Counting the vibrational levels of ⁸⁸Sr⁺–²⁰Ne

Let ρ = r/(4.1 Å) > 0 be the scaled separation in ⁸⁸Sr⁺–²⁰Ne, and u = 1/ρ. Without rotation, in cm⁻¹,

H = −B d²/dρ² + V, B = 0.06156, V = −76.6u⁴ + 26.3u⁶ − 620.6u⁸ + 1110.1u¹⁰ − 646.8u¹² + 127.1u¹⁴.

B belongs to the reduced mass 16.29 daltons. V was fitted to counterpoise-corrected CCSD(T) energies in a diffuse triple-zeta basis from 3.2 to 6.4 Å (rms error 0.3% of the depth), so its coefficients are not the true long-range constants. The rounded numbers define H, whose continuum starts at 0.

Bound the number N of negative eigenvalues, and the scattering length of this model. All claims are about this model, not about experiment.

Bounds on the scattering length, and figures marked "at least" or "at most", are rounded outwards (lower ones down, upper ones up).

The substitution ψ(ρ) = ρφ(u) turns ⟨H⟩/B into ∫(φ′² + qφ²)du, where bound states have φ(0) = 0, and

q = V/(Bu⁴) ≈ −1244 + 427.2u² − 10080u⁴ + 18030u⁶ − 10510u⁸ + 2065u¹⁰.

The long tail is now a finite well, since q ≥ 0 beyond u ≈ 1.21391. Bargmann's bound is the integral of u|q| over that well, about 916.8 − 231.93 + 5376.36 − 10628.59 + 7300.44 − 1761.65 = 971.43, so N ≤ 971.

The curve Au⁶ − Cu⁴ is solvable at zero energy, by u·exp(−√(A/B)u²/2) times Laguerre polynomials, and gains a level each time C/√(AB) passes 3, 7, 11, …. It lies under V for A = 120 and C = 204.2, as 127.6 − 93.7u² − 620.6u⁴ + 1110.1u⁶ − 646.8u⁸ + 127.1u¹⁰ ≥ 0. Then C/√(AB) = 75.13, so N ≤ 19.

By Sturm's oscillation theorem, N is the number of nodes of the solution of φ″ = qφ that decays into the repulsive wall; it need not vanish at u = 0. Enclose q between staircases and integrate from a point beyond which q ≥ 0. The higher staircase, started with φ = 0, raises H and can only lose nodes. The lower one, started with φ′ = 0, can only gain them. On 6 steps of 0.21, with the phase 0.21√(−q) of each step in units of π:

u | q at most | phase | nodes so far | q at least | phase | nodes so far
1.26 to 1.05 | 260 | – | 0 | −1030 | 2.15 | 2
1.05 to 0.84 | −1020 | 2.13 | 2 | −1880 | 2.90 | 5
0.84 to 0.63 | −1770 | 2.81 | 5 | −1930 | 2.94 | 8
0.63 to 0.42 | −1390 | 2.49 | 7 | −1780 | 2.82 | 11
0.42 to 0.21 | −1240 | 2.35 | 10 | −1400 | 2.50 | 13
0.21 to 0 | −1230 | 2.34 | 12 | −1250 | 2.36 | 16

These staircases give 12 ≤ N ≤ 16. Once the two counts agree, no level crosses zero between the staircases, and the scattering length −4.1φ′(0)/φ(0) Å lies between theirs. Starting from u = 1.5:

steps | N | scattering length (Å) | time
16 | 13 to 15 | no bound | 50 ms
64 | 14 | [14, 590] | 200 ms
256 | 14 | [72, 206] | 20 ms
1024 | 14 | [114, 137] | 50 ms
4096 | 14 | [122.5, 127.7] | 200 ms
16384 | 14 | [124.4, 125.7] | 900 ms

So ⁸⁸Sr⁺–²⁰Ne has exactly 14 vibrational levels in this model. Bargmann's integral is 69.4 times that, and the solvable curve has 5 too many. The semiclassical count, the integer part of ∫√(−q)du/π + 1/4 = 14.271, is right. Gribakin and Flambaum's estimate of the length is −144.627 tan 13.7714789π = 126.316 Å, which is too high by at least 0.61 Å. Some other isotopes, with 16384 steps:

pair | B | semiclassical | N | scattering length (Å)
⁸⁷Sr⁺–²¹Ne | 0.0593 | 14.54 | 14 | [−17.92, −17.17]
⁸⁸Sr⁺–²¹Ne | 0.05916 | 14.55 | 14 | [−25.94, −25.18]
⁸⁶Sr⁺–²²Ne | 0.05727 | 14.79 | 14 | [−192.7, −190.6]
⁸⁸Sr⁺–²²Ne | 0.05701 | 14.82 | 14 | [−241.2, −238.4]

Gaps and ratios use the printed bounds unless stated. Intermediate decimals and uncertified values are each rounded from full precision.